A random-field ferromagnet on the kagome lattice, repeating every 27 sites

The infinite kagome lattice consists of the integer points (x, y) with x and y not both even, with metric R² = x² + xy + y². Spins σ = ±1 have H = −Σ J σσ′ − Σ η σ, with bonds on the pairs at R² = 1. The couplings have periods (6,0) and (0,6). A cell's sites are a (1,0), b (3,0), c (5,0), d (0,1), e (1,1), f (2,1), g (3,1), h (4,1), i (5,1), j (1,2), k (3,2), l (5,2), m (0,3), n (1,3), o (2,3), p (3,3), q (4,3), r (5,3), s (1,4), t (3,4), u (5,4), v (0,5), w (1,5), x (2,5), y (3,5), z (4,5), A (5,5). Two letters name a bond, which may cross into the next cell. Unless listed, J = 1 and η = 0.

Sample 1: η = −1 on f, m; η = −2 on v; η = 2 on c, k, p; η = −3 on j, l, z; η = 3 on e; η = −4 on s.
Sample 2: η = −1 on p; η = 1 on b, u, w; η = −2 on c, s; η = 2 on a, k, y; η = −3 on j, o, q; η = 3 on e, i, l, x; η = −4 on f, t, A; η = 4 on r.
Sample 3: η = −1 on e, t; η = 1 on j; η = 2 on b, l, v; η = −3 on f, m, n; η = 3 on u, A; η = −4 on w, x, z; η = 4 on c.
Sample 4: η = −1 on s, x; η = 1 on d, m, o, q, A; η = −2 on e, f, r, t; η = 2 on b, c, p, y, z; η = −3 on j, n; η = 3 on i; η = 4 on g, h, l.

Bound each sample's ground-state energy per cell, E₀, over all configurations of the infinite lattice.

Per cell, E = −S + 2W, where S is the sum of the strengths |J| and |η|, and W is that sum over the broken (positive) terms. A path of bonds between opposite fields, written [a…b], must break a bond or an end's field. If such paths are weighted so that those through each term add to at most its strength, their total weight is at most W. Those tried here repeat no letter and have at most 6 terms.

Sample 1 has S = 80. Its shortest candidates have 3 terms ([cv], [ef], [ej]), and the best weights give W ≥ 3. Breaking cv, ef, ej in every cell would pay for these, but gives [cil] no break. Allowing up to 4, 5 terms (15, 53 candidates) gives 8, 9.
The certificate puts weight 1 on [cv], [ej], [ef], [cAz], [edl], [kos], [lqp], [kgbz], [ptyz]. So E₀ ≥ −80 + 2·9 = −62.
Setting σ = −1 on the whole cell breaks c, e, k, p (a single letter is a field), so W = 9 and E₀ = −62. The shortest paths proved 33% of W.

Sample 2 has S = 105. Its shortest candidates have 3 terms ([bf], [ci], [ef], [ej], [ko], [kp], [lq], [qr], [sw], [tx], [ty], [uA]), and the best weights give W ≥ 12. Breaking bf, ci, ef, ej, ko, kp, lq, qr, sw, tx, ty, uA in every cell would pay for these, but gives [bgf] no break. Allowing up to 4, 5 terms (59, 197 candidates) gives 17, 18.
The certificate puts weight 1 on [ci], [ej], [ef], [ko], [kp], [lq], [qr], [sw], [tx], [ty], [bgf], [chi], [fby], [jmu], [ruA], [awvA], [onmr], [xyzA]. So E₀ ≥ −105 + 2·18 = −69.
Setting σ = +1 only on a, d, e, i, l, r, w, x breaks ci, ef, ej, hi, lq, mr, qr, ru, sw, tx, vw, xy, b, k, u, y, so W = 18 and E₀ = −69. The shortest paths proved 67% of W.

Sample 3 has S = 94. Its shortest candidates have 3 terms ([bf], [bz], [ej], [fj], [jm], [jn], [mu], [uz], [vw], [zA]), and the best weights give W ≥ 7. Breaking bf, bz, mu, uz, vw, zA, j in every cell would pay for these, but gives [bgf] no break. Allowing up to 4, 5 terms (34, 99 candidates) gives 11, 13.
The certificate puts weight 1 on [bf], [bz], [jm], [mu], [uz], [vw], [zA], [lqt], [mru], [nsv], [chgf], [cide], [ldax]. So E₀ ≥ −94 + 2·13 = −68.
Setting σ = +1 only on c, u, v, A breaks ch, ci, mu, ru, sv, uz, vw, zA, b, j, l, so W = 13 and E₀ = −68. The shortest paths proved 54% of W.

Sample 4 has S = 100. Its shortest candidates have 3 terms ([bf], [de], [fg], [jm], [lr], [mn], [mr], [no], [os], [pt], [qr], [qt], [ty], [xy]), and the best weights give W ≥ 10. Breaking bf, de, fg, lr, pt, ty, xy, m, o, q in every cell would pay for these, but gives [cvs] no break. Allowing up to 4, 5 terms (61, 198 candidates) gives 13, 14.
The certificate puts weight 1 on [bf], [de], [fg], [jm], [lr], [no], [pt], [qr], [ty], [xy], [pos], [eadi], [nmuz], [nsvA]. So E₀ ≥ −100 + 2·14 = −72.
Setting σ = −1 only on e, f, j, n breaks ae, bf, de, fg, jm, mn, no, ns, r, s, t, x, so W = 14 and E₀ = −72. The shortest paths proved 71% of W.

All this took 0.2 s, with the cell's paths already listed.